Is there a gap in a qutrit chain with the moves 02 ↔ 21 and 12 ↔ 20?

Each site of an infinite chain has the states |0⟩, |1⟩, |2⟩, and H = Σhᵢ, where hᵢ acts on 2 consecutive sites as P₁ + P₂ + 2P₃, with orthogonal projectors on
P₁: |02⟩ − 2|21⟩
P₂: 3|12⟩ + |20⟩
P₃: the span of |01⟩, |11⟩
Bound Δ, the infimum of the positive spectrum over all finite defects and domain walls between zero-energy states.

All bounds are rounded outwards (lower ones down, upper ones up). The percentage width comes from the printed bounds, as does the percentage after “at least”, which is rounded down.

The moves conserve the count N(2). Up to period 3, the repeating patterns on which no term acts are 0 and 2.

Upper bounds. H maps a finite defect in such patterns only to other shapes and positions of it, and any positive level among these is at least Δ (z is the Bloch phase per step, tried at ±1). A search of hundreds of defects for low levels gave these examples:
- …000 1 000… cannot move. On it H = 2.
- …222 0 222… and …222 1 222… form a closed class, which travels in steps of 2. On it 10H = [[3,3−4z⁻¹], [3−4z,17]]. At z = −1 the lowest level is (10 − 7√2)/10 ≤ 0.01006.

On 3 sites, h₁+h₂ splits the strings on which it acts into connected classes:
001 (and 3 more with this spectrum): 2
002 021 211: [[1,−2,0], [−2,5,−2], [0,−2,14]]/5, characteristic polynomial 25x³ − 100x² + 81x − 2, eigenvalues 0.0255, 1.09, 2.89
011 (and 1 more with this spectrum): 4
012 020 210: [[29,3,0], [3,3,−4], [0,−4,8]]/10, characteristic polynomial 50x³ − 200x² + 159x − 8, eigenvalues 0.0539, 1.01, 2.94
022 212 220: [[2,−4,0], [−4,17,3], [0,3,1]]/10, characteristic polynomial x(25x² − 50x + 7), eigenvalues 0, (5 − 3√2)/5, (5 + 3√2)/5
102 121 201: [[2,−4,0], [−4,17,3], [0,3,21]]/10, characteristic polynomial 25x³ − 100x² + 102x − 9, eigenvalues 0.0973, 1.62, 2.28
112 120 200: [[29,3,0], [3,10,3], [0,3,1]]/10, characteristic polynomial 100x³ − 400x² + 311x − 2, eigenvalues 0.00648, 1.05, 2.95
122 202 221: [[9,3,0], [3,3,−4], [0,−4,8]]/10, characteristic polynomial x(50x² − 100x + 49), eigenvalues 0, (10 − √2)/10, (10 + √2)/10

Lower bounds. Let εₘ be the least nonzero level of m consecutive terms with open ends. Terms more than 1 apart commute, so their products are ≥ 0, and ‖h‖ ≤ 2. Squaring the block and adding its translates, as Knabe did, then gives Δ ≥ (mεₘ − 2)/(m − 1), which no length below makes positive. More flexibly, a semidefinite program makes Σᵢⱼhᵢhⱼ/(m − |i − j|) − γΣhᵢ/m + Y⊗1 − 1⊗Y ≥ 0 on the block, where Y acts on the excited states of m − 1 terms, within each class of strings that they connect. Over all translates Y cancels and only distant products are missing, so H² ≥ γH and Δ ≥ γ.
m | largest matrix | εₘ ≥ | in the class of | unknowns in Y | γ | seconds
2 | 3 | 0.00648 | 112 | 4 | fails (≈ −1.1) | 0.03
3 | 6 | 0.00589 | 0022 | 36 | fails (≈ −0.065) | 0.04
4 | 10 | 0.00631 | 11222 | 190 | 0.00522 | 0.3
5 | 20 | 0.00568 | 002222 | 950 | 0.00742 | 1
6 | 35 | 0.00568 | 1122222 | 4844 | 0.00866 | 31
7 | 70 | 0.00535 | 00222222 | – | not run | 0.6

What mattered at m = 5. Each version of that inequality is limited by a worst block state (uncertified), whose products at distance 0, 1, … add up to about the best γ, in units of its energy. With Y = 0 it has 35, 64, 1, ≈0, ≈0% of its energy on successive terms, whereas Y forces equal shares.
version | % of its energy in the leading parts of h | products by distance | γ
Y = 0 | P₂: 70, P₃: 30 | 1.301, −1.660, 0.060, 0.001, ≈0 | none
no products beyond distance 1 | P₁: 34, P₃: 33, P₂: 33 | 1.333, −1.834 | none
full | P₂: 51, P₃: 34, P₁: 15 | 1.3444, −1.6709, 0.3274, 0.0059, 0.0006 | 0.00742

So 0.00866 ≤ Δ ≤ 0.01006, a width of 14% of the upper bound. The level ε₇ ≤ 0.00536, with 1, 1, 5, 7, 21, 38, 27% of its energy on successive terms, lies at least 38% below Δ: the ends put it inside the bulk gap.